Barta bounds for the 1sσ level of LiHe⁴⁺ at R = 1.5

An electron in ℝ³ has H = −½Δ − 3/r_A − 2/r_B in atomic units, with A and B fixed 1.5 apart. With ξ = (r_A+r_B)/1.5 and η = (r_B−r_A)/1.5, 1sσ is f(ξ)g(η), where f has no node and g has no node. We enclose its energy E without any integral.

Bounds are rounded outwards (lower ones down, upper ones up). Gaps come from the printed bounds.

The atomic ψ = exp(−3r_A) has Hψ/ψ = −9/2 − 2/r_B, which has no floor. With both cusps, exp(−3r_A − 2r_B) has Hψ/ψ = −13/2 − 6cos θ, where AB subtends θ at the electron, so −25/2 ≤ E ≤ −1/2.

For E = −(8/9)p², 2r_Ar_B(H−E) acts on fg as the sum of
X = −(ξ²−1)∂² − 2ξ∂ + p²(ξ²−1) − 7.5ξ and Y = −(1−η²)∂² + 2η∂ + p²(1−η²) − 1.5η.
X's lowest eigenvalue α and Y's lowest β grow with p and cancel at 1sσ, so α + β ≥ 0 at some p proves E ≥ −(8/9)p². By Barta's inequality they lie within the ranges of Xf/f and Yg/g for positive trial functions.

From below, take p = 2.59, t = (ξ−1)/(ξ+1) in [0,1), and f = (ξ+1)^(0.45) e^(−2.59ξ)h(t). Then Xf/f has the term (5.18×1.45 − 7.5)ξ ≥ 0.011, and the rest is −2.781 − 0.2025t − [t(1−t)²h″ + (1 − 11.46t + 0.1t²)h′]/h. Put h = exp(∫v dt) with v = 0.02. That makes the rest
−2.801 + 0.0263t − 0.0012t² − 0.0004t³,
which runs from −2.8010 at t = 0 to −2.7763 at 1. Adding the ξ term's 0.011, α ≥ −2.790.
Put g = exp(∫v dη) with v = 1.37 + 1.41η − 0.63η². Then Yg/g = 6.7081 − 1.5η − 6.7081η² − (1−η²)(3.2869 + 2.6034η + 0.2619η² − 1.7766η³ + 0.3969η⁴) + 2η(1.37 + 1.41η − 0.63η²)
= 3.4212 − 1.3634η − 0.8631η² + 3.12η³ − 0.135η⁴ − 1.7766η⁵ + 0.3969η⁶,
whose turning and end values are 2.8400 at η = −1, 2.8187 at −0.96, 3.6722 at −0.31, 2.8268 at 0.64, 2.8458 at 0.86 and 2.8000 at 1. So β ≥ 2.800, α + β ≥ 0.01, and E ≥ −(8/9)(2.59)² ≥ −5.963. Here and below, coefficients are shown rounded, but each step and value uses the exact ones.

From above, take p = 2.564, and f = (ξ+1)^(0.462) e^(−2.564ξ)h(t). Then Xf/f has the term (5.128×1.462 − 7.5)ξ ≤ −0.002864, and the rest is −2.8311 − 0.2134t − [t(1−t)²h″ + (1 − 11.332t + 0.076t²)h′]/h. Put h = exp(∫v dt) with v = 0.019. That makes the rest
−2.8501 + 0.0015t − 0.0007t² − 0.0004t³,
whose turning and end values are −2.8501 at t = 0, −2.8496 at 0.69 and −2.8497 at 1. Adding the ξ term's −0.002864, α ≤ −2.852.
Put g = exp(∫v dη) with v = 1.788 + 0.575η − 0.193η². Then Yg/g = 6.5741 − 1.5η − 6.5741η² − (1−η²)(3.7719 + 1.6702η − 0.3595η² − 0.2220η³ + 0.0372η⁴) + 2η(1.788 + 0.575η − 0.193η²)
= 2.8022 + 0.4058η − 1.2926η² + 1.5062η³ − 0.3968η⁴ − 0.2220η⁵ + 0.0372η⁶,
whose turning and end values are −0.5400 at η = −1, 2.8447 at 0.27, 2.8384 at 0.56, 2.8469 at 0.88 and 2.8400 at 1. So β ≤ 2.847, α + β ≤ −0.005, and E ≤ −(8/9)(2.564)² ≤ −5.843.

At p = 2.59, α's floor −2.790 becomes −2.98 without the coefficient 0.02. At p = 2.59, β's floor 2.800 becomes 0.06 without the coefficient 1.37, −0.02 without the coefficient 1.41 and 1.58 without the coefficient −0.63. Without (ξ+1)^(0.45), Xf/f would fall like −2.32ξ and give no bound.

Tuning p and the polynomials in the two exponents, of the listed degrees in t and η, gives these bounds on E. It starts from a fit to the finite-difference results below. The slack is how far the floors lie under α and β at the true p.
degrees | lower | upper | gap/(−E) | slack under α, β | time
0, 0 | −17.6 | −3.6 | 238% | 0.2, 4 | 7 ms
0, 1 | −12.6 | −5.7 | 118% | 0.2, 3 | 60 ms
1, 2 | −6.30 | −5.82 | 8.2% | 9×10⁻⁵, 0.4 | 0.1 s
1, 3 | −5.932 | −5.850 | 1.4% | 9×10⁻⁵, 0.06 | 0.1 s
2, 4 | −5.883 | −5.860 | 0.39% | 2×10⁻⁶, 0.01 | 0.2 s
3, 6 | −5.8746 | −5.8664 | 0.14% | <10⁻⁶, 0.004 | 0.2 s
4, 8 | −5.8711 | −5.8695 | 0.027% | <10⁻⁶, 0.0008 | 0.2 s

Finite differences, uncertified, give E ≈ −5.87028 and α = −β ≈ −2.838. At degree 3, the best Yg/g touches its floor at −0.96 (weight 0.03), 0.62 (weight 0.59) and 1.00 (weight 0.38), the weights being the Lagrange multipliers of the search for the highest floor. As a distribution these have ⟨η⟩ = 0.72 and ⟨η²⟩ = 0.63, against the true 0.73 and 0.63.